Sharing out the kinetic energy in H₆⁵⁺ as a piece of the face-centred cubic lattice

Nuclei 1–6, each of charge 1, are fixed at (0,0,1), (1,0,0), (2,0,1), (2,1,0), (3,1,1) and (4,1,0), in units of 1.2/√2. An electron in ℝ³, at distances r₁, …, r₆ from them, has H = −½Δ − 1/r₁ − … − 1/r₆ in atomic units. How well do fragments of fewer than 6 nuclei bound its ground energy E from below?

Bounds are rounded outwards (lower ones down, upper ones up). Gaps, and the percentages of them closed, come from the printed bounds.

The point group Ci makes the sites within {1,6}, {2,5} and {3,4} equivalent. The distances are
site | to 1 | to 2 | to 3 | to 4 | to 5 | to 6
1 | 0 | 1.2 | 1.70 | 2.08 | 2.68 | 3.6
2 | 1.2 | 0 | 1.2 | 1.2 | 2.08 | 2.68
3 | 1.70 | 1.2 | 0 | 1.2 | 1.2 | 2.08

If H is an average of Hamiltonians with charges on fewer sites, E is at least the average of their ground energies, since H's ground state is a trial state for each of these fragments. If each fragment's weight is shared among its images under Ci, it's enough to match the total charges 2 on {1,6}, 2 on {2,5} and 2 on {3,4}. Single atoms do best with charge 6 each and the weights 1/3, 1/3 and 1/3, which gives E ≥ −18. For more sites, a search with linear programs picks weights, and charges in steps of 0.5. Beyond pairs it skips some sets of sites, favouring the most spread out. Pairs are certified in spheroidal coordinates, larger fragments by Birman–Schwinger.

With nearest-neighbour pairs:
−½Δ − 3/r₁ − 3/r₂ (sites 1.2 apart) ≥ −7.520, weight 2/3
−½Δ − 3/r₃ − 3/r₄ (sites 1.2 apart) ≥ −7.520, weight 1/3
The charges add up: (2/3)(3) = 2 on {1,6}; (2/3)(3) = 2 on {2,5}; (1/3)(6) = 2 on {3,4}. So E ≥ −(2/3)(7.520) − (1/3)(7.520) ≥ −7.520.

With all pairs:
−½Δ − 3/r₁ − 3/r₄ (sites 2.08 apart) ≥ −6.034, weight 2/3
−½Δ − 3/r₂ − 3/r₅ (sites 2.08 apart) ≥ −6.034, weight 1/3
The charges add up: (2/3)(3) = 2 on {1,6}; (1/3)(6) = 2 on {2,5}; (2/3)(3) = 2 on {3,4}. So E ≥ −(2/3)(6.034) − (1/3)(6.034) ≥ −6.034.

With triples:
−½Δ − 2/r₁ − 1.5/r₃ − 2/r₄ (sites 1.70, 2.08, 1.2 apart) ≥ −4.522, weight 5/48
−½Δ − 2/r₁ − 1.5/r₄ − 1.5/r₅ (sites 2.08, 2.68, 1.2 apart) ≥ −3.560, weight 1/6
−½Δ − 2.5/r₁ − 2/r₄ − 2/r₅ ≥ −5.193, weight 7/12
−½Δ − 2/r₂ − 1.5/r₃ − 2/r₅ (sites 1.2, 2.08, 1.2 apart) ≥ −4.779, weight 7/48
The charges add up: (5/48)(2) + (1/6)(2) + (7/12)(2.5) = 2 on {1,6}; (1/6)(1.5) + (7/12)(2) + (7/48)(4) = 2 on {2,5}; (5/48)(3.5) + (1/6)(1.5) + (7/12)(2) + (7/48)(1.5) = 2 on {3,4}. So E ≥ −(5/48)(4.522) − (1/6)(3.560) − (7/12)(5.193) − (7/48)(4.779) ≥ −4.791.

With quadruples:
−½Δ − 1.5/r₁ − 1/r₂ − 1/r₄ − 1.5/r₅ (sites 1.2, 2.08, 2.68, 1.2, 2.08, 1.2 apart) ≥ −3.464, weight 1/11
−½Δ − 1.5/r₁ − 1.5/r₂ − 1/r₄ − 2/r₅ ≥ −4.486, weight 3/11
−½Δ − 2/r₁ − 1/r₃ − 1.5/r₄ − 1.5/r₅ (sites 1.70, 2.08, 2.68, 1.2, 1.2, 1.2 apart) ≥ −4.537, weight 6/11
−½Δ − 2/r₁ − 1.5/r₃ − 1.5/r₄ − 2/r₆ (sites 1.70, 2.08, 3.6, 1.2, 2.08, 1.70 apart) ≥ −4.884, weight 1/11
The charges add up: (1/11)(1.5) + (3/11)(1.5) + (6/11)(2) + (1/11)(4) = 2 on {1,6}; (1/11)(2.5) + (3/11)(3.5) + (6/11)(1.5) = 2 on {2,5}; (1/11)(1) + (3/11)(1) + (6/11)(2.5) + (1/11)(3) = 2 on {3,4}. So E ≥ −(1/11)(3.464) − (3/11)(4.486) − (6/11)(4.537) − (1/11)(4.884) ≥ −4.458.

All 6 nuclei together, with 10 Sturmian shells each, give −4.2455 ≤ E ≤ −4.2388 in 1.3 s. Gaps are measured from −4.2388.
fragments | site sets tried | lower | gap/(−E) | previous gap closed | added time
atoms | 3 | −18 | 325% | – | –
nearest-neighbour pairs | 3 | −7.520 | 77% | 76% | 80 ms
all pairs | 8 | −6.034 | 42% | 45% | 0.2 s
triples | 8 | −4.791 | 13% | 69% | 12 s
quadruples | 8 | −4.458 | 5.2% | 60% | 18 s

By weight, the chosen pairs are 2.08 apart, against 1.80 over all 15 pairs. Searching again without one pair and its equivalents takes −6.034 to −6.268 for {1,4} and −6.268 for {2,5}. The pair bound lets each fragment choose its own state, with these uncertified moments:
state | ⟨−½Δ⟩ | ⟨1/r⟩ at 1,6 | ⟨1/r⟩ at 2,5 | ⟨1/r⟩ at 3,4
{1,4}, charges 3, 3 | 4.17 | 1.70 | – | 1.70
{2,5}, charges 3, 3 | 4.17 | – | 1.70 | –
all 6 | 1.2 | 0.583 | 0.948 | 1.17
On average they pay 4.17 of kinetic energy for 10.2 of attraction, where the real state pays 1.2 for 5.4.

The nuclei repel by at least 9.478, so the −7.520 from nearest-neighbour pairs, unlike the atoms' bound, puts this geometry above −0.5, the energy of hydrogen and 5 distant bare nuclei.